Casimir bounds for a Heisenberg magnet in a field on the infinite kagome lattice

Site i has spin sᵢ and spin vector Sᵢ (ħ = 1), for which its name also stands. Letters name the sites of a cell, subscripts give the cell's coordinates, and H is the sum of h over all translations. Enclose the ground-state energy per cell, e₀, for
  (a) h = 3a₀₀·b₀₀ + 3a₀₀·c₀₀ + 3b₀₀·c₀₀ + 2a₁₀·b₀₀ + 2a₀₁·c₀₀ + 2b₀₁·c₁₀ − 22(a₀₀ᶻ + b₀₀ᶻ + c₀₀ᶻ), with all spins 5/2
  (b) h = 3a₀₀·b₀₀ + 3a₀₀·c₀₀ + 3b₀₀·c₀₀ + a₁₀·b₀₀ + a₀₁·c₀₀ + b₀₁·c₁₀ − 3(a₀₀ᶻ + b₀₀ᶻ + c₀₀ᶻ), with all spins 1/2

Bounds are rounded outwards (lower ones down, upper ones up). Percentages come from the rounded numbers as printed.

(a) Giving each term its own lowest eigenvalue, e₀ ≥ −1185/4. Larger blocks can do better, and the addition of angular momenta solves some of them. Translates of a term count as the same term.

Two groups of sites whose spins add up to p and q have, at total spin S, a scalar product of at least [S(S+1) − p(p+1) − q(q+1)]/2. When a block's field μ equals one of its allowed values of S, S(S+1)/2 − μS is least there. Allowing single bonds to take shares of the field, write h as the sum of the left sides in
  a₀₁·c₀₀ − 2(c₀₀ + a₀₁)ᶻ ≥ (6 − 2·(35/4))/2 − 4 = −39/4
  a₀₁·c₀₀ − 3(c₀₀ + a₀₁)ᶻ ≥ (12 − 2·(35/4))/2 − 9 = −47/4
  2[a₁₀·b₀₀ − 2(b₀₀ + a₁₀)ᶻ] ≥ 2[(6 − 2·(35/4))/2 − 4] = −39/2
  2[a₀₀·b₀₀ − 2(a₀₀ + b₀₀)ᶻ] ≥ −39/2
  a₀₀·b₀₀ − 3(a₀₀ + b₀₀)ᶻ ≥ −47/4
  3[a₀₀·c₀₀ − 2(a₀₀ + c₀₀)ᶻ] ≥ 3[(6 − 2·(35/4))/2 − 4] = −117/4
  2[b₀₁·c₁₀ − 2(c₁₀ + b₀₁)ᶻ] ≥ −39/2
  2[b₀₀·c₀₀ − 2(b₀₀ + c₀₀)ᶻ] ≥ −39/2
  b₀₀·c₀₀ − 3(b₀₀ + c₀₀)ᶻ ≥ −47/4
The shared terms add up: 1 + 1 = 2 for a₀₁·c₀₀; −1·2 − 1·3 − 2·2 − 2·2 − 1·3 − 3·2 = −22 for a₀₀ᶻ; −1·2 − 1·3 − 3·2 − 2·2 − 2·2 − 1·3 = −22 for c₀₀ᶻ; −2·2 − 2·2 − 1·3 − 2·2 − 2·2 − 1·3 = −22 for b₀₀ᶻ; 2 + 1 = 3 for a₀₀·b₀₀, b₀₀·c₀₀. So e₀ ≥ −609/4 = −152.25. Allowing stars (a site with some of its neighbours) gains nothing.

Over all pairs of a group with total spin S, Σ Sᵢ·Sⱼ = [S(S+1) − Σ sᵢ(sᵢ+1)]/2. Allowing fully connected groups, write h as the sum of the left sides in
  (1/2)[a₀₀·b₀₀ + a₀₀·c₀₀ + b₀₀·c₀₀ − (7/2)(a₀₀ + b₀₀ + c₀₀)ᶻ] ≥ (1/2)[(63/4 − 3·(35/4))/2 − 49/4] = −35/4
  (5/2)[a₀₀·b₀₀ + a₀₀·c₀₀ + b₀₀·c₀₀ − (9/2)(a₀₀ + b₀₀ + c₀₀)ᶻ] ≥ (5/2)[(99/4 − 3·(35/4))/2 − 81/4] = −105/2
  2[c₁₀·b₀₁ + c₁₀·a₁₁ + b₀₁·a₁₁ − (9/2)(c₁₀ + b₀₁ + a₁₁)ᶻ] ≥ 2[(99/4 − 3·(35/4))/2 − 81/4] = −42
Here 1/2 + 5/2 = 3 for a₀₀·b₀₀, a₀₀·c₀₀, b₀₀·c₀₀; −(1/2)·(7/2) − (5/2)·(9/2) − 2·(9/2) = −22 for a₀₀ᶻ, b₀₀ᶻ, c₀₀ᶻ. So e₀ ≥ −413/4 = −103.25.

For an upper bound, take coherent spins in a plane that contains the field, with sites a to c at 330°, 90°, 330° from the field in every cell. Each bond gives its coupling times sᵢsⱼ times a cosine, and each site its field term with sᵢ times a cosine. Leaving out any zeros, ⟨h⟩ = (75/4)·(−1/2) + 75/4 + (75/4)·(−1/2) + (25/2)·(−1/2) + 25/2 + (25/2)·(−1/2) − 55·(√3/2) − 55·(√3/2) = −55√3 ≤ −95.2627.

Hence −103.25 ≤ e₀ ≤ −95.2627, a gap of 8.4% of the trial energy's depth below the spectrum's mean (at 0).

(b) Term by term, e₀ ≥ −27/2.

If the spins of two groups of sites add up to p ≥ q, the scalar product of their spin vectors is at least −q(p + 1). Allowing single bonds to take shares of the field, write h as the sum of the left sides in
  a₀₁·c₀₀ ≥ −(1/2)·(3/2) = −3/4
  a₁₀·b₀₀ − (b₀₀ + a₁₀)ᶻ ≥ (2 − 2·(3/4))/2 − 1 = −3/4
  (5/2)a₀₀·b₀₀ ≥ −(5/2)·(1/2)·(3/2) = −15/8
  (1/2)[a₀₀·b₀₀ − (a₀₀ + b₀₀)ᶻ] ≥ (1/2)[(2 − 2·(3/4))/2 − 1] = −3/8
  (3/2)a₀₀·c₀₀ ≥ −(3/2)·(1/2)·(3/2) = −9/8
  (3/2)[a₀₀·c₀₀ − (a₀₀ + c₀₀)ᶻ] ≥ (3/2)[(2 − 2·(3/4))/2 − 1] = −9/8
  b₀₁·c₁₀ ≥ −3/4
  (3/2)b₀₀·c₀₀ ≥ −9/8
  (3/2)[b₀₀·c₀₀ − (b₀₀ + c₀₀)ᶻ] ≥ −9/8
Here −1 − 1/2 − 3/2 = −3 for a₀₀ᶻ, b₀₀ᶻ; 5/2 + 1/2 = 3 for a₀₀·b₀₀; 3/2 + 3/2 = 3 for a₀₀·c₀₀, b₀₀·c₀₀; −3/2 − 3/2 = −3 for c₀₀ᶻ. So e₀ ≥ −9.

Allowing stars, write h as the sum of the left sides in
  (3/2)[a₀₀·b₀₀ − (a₀₀ + b₀₀)ᶻ] ≥ −9/8
  (3/2)[a₀₀·c₀₀ − (a₀₀ + c₀₀)ᶻ] ≥ −9/8
  (3/2)[b₀₀·c₀₀ − (b₀₀ + c₀₀)ᶻ] ≥ −9/8
  (1/4)a₀₀·(b₀₀ + c₀₀) ≥ −(1/4)·(1/2)·2 = −1/4
  (1/2)a₁₁·(c₁₀ + b₀₁ + b₁₁ + c₁₁) ≥ −(1/2)·(1/2)·3 = −3/4
  (1/4)b₀₀·(a₀₀ + c₀₀) ≥ −1/4
  (1/2)b₀₁·(c₁₀ + a₀₁ + c₀₁ + a₁₁) ≥ −3/4
  (1/4)c₀₀·(a₀₀ + b₀₀) ≥ −1/4
  (1/2)c₁₀·(a₁₀ + b₁₀ + b₀₁ + a₁₁) ≥ −3/4
Here 3/2 + 1/4 + 1/2 + 1/4 + 1/2 = 3 for a₀₀·b₀₀, a₀₀·c₀₀, b₀₀·c₀₀; −3/2 − 3/2 = −3 for a₀₀ᶻ, b₀₀ᶻ, c₀₀ᶻ; 1/2 + 1/2 = 1 for a₀₁·c₀₀, a₁₀·b₀₀, b₀₁·c₁₀. So e₀ ≥ −51/8 = −6.375.

Allowing fully connected groups, write h as the sum of the left sides in
  a₀₀·b₀₀ + a₀₀·c₀₀ + b₀₀·c₀₀ ≥ (3/4 − 3·(3/4))/2 = −3/4
  2[a₀₀·b₀₀ + a₀₀·c₀₀ + b₀₀·c₀₀ − (3/2)(a₀₀ + b₀₀ + c₀₀)ᶻ] ≥ 2[(15/4 − 3·(3/4))/2 − 9/4] = −3
  c₁₀·b₀₁ + c₁₀·a₁₁ + b₀₁·a₁₁ ≥ −3/4
Here 1 + 2 = 3 for a₀₀·b₀₀, a₀₀·c₀₀, b₀₀·c₀₀; −2·(3/2) = −3 for a₀₀ᶻ, b₀₀ᶻ, c₀₀ᶻ. So e₀ ≥ −9/2 = −4.5.

For an upper bound, take the state, repeated in every cell, with
  the singlet a₀₀·b₀₀ = −3/4
  c₀₀ᶻ = 1/2
A bond between separate factors of the state gives ⟨Sᵢᶻ⟩⟨Sⱼᶻ⟩. This gives ⟨h⟩ = 3·(−3/4) − 3·(1/2) = −15/4 = −3.75.

Hence −4.5 ≤ e₀ ≤ −3.75, a gap of 20% of the trial energy's depth below the spectrum's mean (at 0).